Two strictly correlated electrons in a triple dot

In the continuous plane, the density ρ is a sum of normalized Gaussians ∝ exp(−a|r − R|²) with centres R on the z axis: weight 0.8 with a = 1 at z = 0, weight 0.4 with a = 4 at z = 2 and weight 0.8 with a = 0.5 at z = 5. At distance d the two electrons repel with 1/d. V is the least mean repulsion of any plan, a joint distribution of their positions with density ρ.

Bounds on V are rounded outwards (lower ones down, upper ones up). Percentages come from the printed numbers.

Let s be the distance from the z axis. Each electron has ⟨z⟩ = 2.4, a variance of 5.67 in z, and ⟨s²⟩ = 0.625. The mean d² is at most 4(5.67 + 0.625), which would need a fixed centre of mass. As 1/d is falling and convex in d², V ≥ 0.199, which misses by 14% of V (in percentages, the best upper bound below stands for V). Independent electrons would repel by 0.657 (uncertified).

Putting them on opposite sides of the axis keeps ρ and maximizes d² = (z − z′)² + (s + s′)², which leaves a transport problem in the half-plane of (z, s). On a mesh, a plan that pairs cells gives an upper bound. A bilinear Kantorovich potential with u(r) + u(r′) ≤ 1/d everywhere gives V ≥ ∫ρu. Both allow for the curvature of 1/d, at most 2/d³, inside the cells, and for the density beyond the mesh.
cells | V ≥ | V ≤ | gap/V | time
18×6 | 0.2155 | 0.2350 | 8.4% | 0.3 s
30×10 | 0.2290 | 0.2335 | 1.9% | 0.6 s
48×16 | 0.23140 | 0.23277 | 0.59% | 7 s
72×24 | 0.23200 | 0.23253 | 0.23% | 74 s
108×36 | 0.232193 | 0.232431 | 0.10% | 880 s

Moving the dots, with their shapes fixed (72×24 cells):
centres | V ≥ | V ≤
0, 0.5, 1.25 | 0.4827 | 0.4850
0, 1, 2.5 | 0.3772 | 0.3786
0, 3, 7.5 | 0.1644 | 0.1648

The rest is uncertified, from the finest mesh. For an electron at a given z, the table has the density per unit length, the mean number to its left, its partner's mean position and distance, u on and off the axis, and half the Hartree potential on the axis, which an independent partner would give. Only the potentials' slopes are comparable.
z | per length | number to the left | partner's z | distance | u, s = 0 | u, s = 0.6 | ½v_H
−1 | 0.17 | 0.06 | 2.2 | 3.4 | 0.085 | 0.078 | 0.59
0 | 0.45 | 0.40 | 4.3 | 4.6 | 0.150 | 0.146 | 0.89
1 | 0.17 | 0.74 | 5.2 | 4.7 | 0.193 | 0.187 | 0.78
2 | 0.46 | 1.00 | 4.0 | 4.7 | 0.238 | 0.223 | 1.07
3 | 0.05 | 1.22 | −0.3 | 3.8 | 0.157 | 0.148 | 0.59
4 | 0.19 | 1.33 | −0.1 | 4.5 | 0.095 | 0.091 | 0.60
5 | 0.32 | 1.60 | 0.4 | 4.8 | 0.049 | 0.047 | 0.65
6 | 0.19 | 1.87 | 1.6 | 4.6 | 0.006 | 0.004 | 0.51

The plan has a correlation coefficient of −0.54 along the axis and −0.74 across it. Its mean d² is 19.62, against the limit of 25.2, and d has mean 4.391 and spread 0.58. With 1.25 electrons below z = 3.5, both lie on one side of it with probability 0.25; the least possible is 0.25, and independence gives 0.53.